Exact dimer ground states of a spin-½ chain with two dimers per cell

Each cell n ∈ ℤ has spins aₙ, bₙ, cₙ and dₙ of length ½ (ħ = 1), in that order. With Tₙ = aₙ + bₙ and Uₙ = cₙ + dₙ,

H = D + λV, D = Σₙ [0.5 Tₙ² + 0.5 Uₙ²], V = Σₙ [aₙ₊₁·Tₙ + 2 aₙ₊₁·Uₙ].

Singlets on these dimers have energy 0. Bracket the range −λ₋ ≤ λ ≤ λ₊ in which no state is lower.

Bounds are rounded outwards (lower ones down, upper ones up), but values after ≈ are rounded to the nearest. Percentages come from the printed bounds.

If C is a spin, or a sum of spins, outside a dimer of total spin T, and has length at most ℓ, then −r T²/2 ≤ C·T ≤ ℓ T²/2, with r = 1 for ℓ = ½ and ℓ + 1 otherwise, the triplet being the worst case. H ≥ 0 as long as each dimer's term in D pays for its terms in λV.

For λ > 0, the terms of V, grouped by dimer, obey aₙ₊₁·Tₙ ≥ −Tₙ²/2 and 2 aₙ₊₁·Uₙ ≥ −2 Uₙ²/2, so λ₊ ≥ 1/2. H is also the sum of the translates of

0.18 T₁² + 0.32 T₂² + 0.5 U₁² + λ[a₂·T₁ + 2 a₂·U₁],

which on a₁…b₂ first turns negative at |λ| = 0.8200 for total spin 0, 0.6874 for 1 and 0.7299 for 2 (and no sooner for any other), so λ₊ ≥ 0.687.

Any state with ⟨λV⟩ < 0 wins once |λ| > ⟨D⟩/|⟨V⟩|. Trial states that gained little or nothing are left out. As a product state that repeats every two cells, couple b₁ + b₂ (spin 1) with a₂ to total spin ½, pointing up, so that, for example, ⟨b₁·a₂⟩ = −1/2, ⟨bᶻ₁⟩ = 1/3 and ⟨aᶻ₂⟩ = −1/6; likewise c₂ + d₂ with a₃, pointing up; couple c₁ with d₁ to a singlet, so that ⟨c₁·d₁⟩ = −3/4. Per cell this has ⟨D⟩ = 35/36 and ⟨V⟩ = −5/4, so λ₊ ≤ 7/9 ≈ 0.7778. The best state of a finite run, with singlets elsewhere, gives λ₊ ≤ 0.7389 on c₁…b₃ (total spin 1) and 0.7334 on c₁…b₄ (1). The shares printed above for a₁…b₂ are rounded, so its optimized bound below is higher. Sharing each term among its copies in a cluster, equally or optimally, gives these lower bounds on λ₊:

best cluster tried of each length | equal shares | optimized | short of 0.7334 by | time
a₁…a₂ | 0.4999 | 0.4999 | 32% | 0.02 s
a₁…b₂ | 0.651 | 0.688 | 6.2% | 0.03 s
a₁…c₂ | 0.651 | 0.688 | 6.2% | 0.03 s
c₁…b₃ | 0.636 | 0.697 | 5.0% | 0.05 s
b₁…b₃ | 0.636 | 0.697 | 5.0% | 0.09 s
a₁…b₃ | 0.642 | 0.715 | 2.5% | 0.2 s
a₁…c₃ | 0.642 | 0.715 | 2.5% | 0.8 s
c₁…b₄ | 0.665 | 0.717 | 2.2% | 4 s

So 0.717 ≤ λ₊ ≤ 0.7334. The lower bound comes from the row c₁…b₄, and the upper from the finite run c₁…b₄, by separate certificates that are not printed.

For λ < 0, the terms of −V, grouped by dimer, obey −aₙ₊₁·Tₙ ≥ −(1/2) Tₙ²/2 and −2 aₙ₊₁·Uₙ ≥ −Uₙ²/2, so λ₋ ≥ 1. H is also the sum of the translates of

0.275 T₁² + 0.225 T₂² + 0.5 U₁² + λ[a₂·T₁ + 2 a₂·U₁],

which on a₁…b₂ first turns negative at |λ| = 5.7317 for total spin 0, 1.1374 for 1, 1.1453 for 2 and 1.3333 for 3, so λ₋ ≥ 1.137.

As a product state that repeats every cell, couple d₁ + a₂ (spin 1) with b₂ to total spin ½, pointing up, so that, for example, ⟨d₁·b₂⟩ = −1/2, ⟨dᶻ₁⟩ = 1/3 and ⟨bᶻ₂⟩ = −1/6; point c₁ up. Per cell this has ⟨D⟩ = 7/6 and ⟨V⟩ = 8/9, so λ₋ ≤ 21/16 ≈ 1.3125. Finite runs give λ₋ ≤ 1.2808 on c₁…b₂ (total spin 1), 1.2231 on c₁…b₃ (1) and 1.1969 on c₁…b₄ (2). Matrix-product states of bond dimension χ give λ₋ ≤ 1.3491/1.1411 ≤ 1.1823 (χ = 4) and 1.3209/1.1241 ≤ 1.1751 (χ = 8). The shares printed above for a₁…b₂ are rounded, so its optimized bound below is higher. Clusters give these lower bounds on λ₋:

best cluster tried of each length | equal shares | optimized | short of 1.1751 by | time
a₁…a₂ | 0.9999 | 0.9999 | 15% | 0.02 s
a₁…b₂ | 1.123 | 1.140 | 3.0% | 0.03 s
c₁…a₃ | 0.9999 | 1.144 | 2.6% | 0.03 s
c₁…b₃ | 1.110 | 1.1539 | 1.8% | 0.04 s
b₁…b₃ | 1.110 | 1.1539 | 1.8% | 0.07 s
a₁…b₃ | 1.124 | 1.158 | 1.5% | 0.2 s
c₁…a₄ | 0.9999 | 1.159 | 1.4% | 0.5 s
c₁…b₄ | 1.131 | 1.164 | 0.94% | 3 s

So 1.164 ≤ λ₋ ≤ 1.1751. The lower bound comes from the row c₁…b₄, and the upper from the state with χ = 8, by separate certificates that are not printed.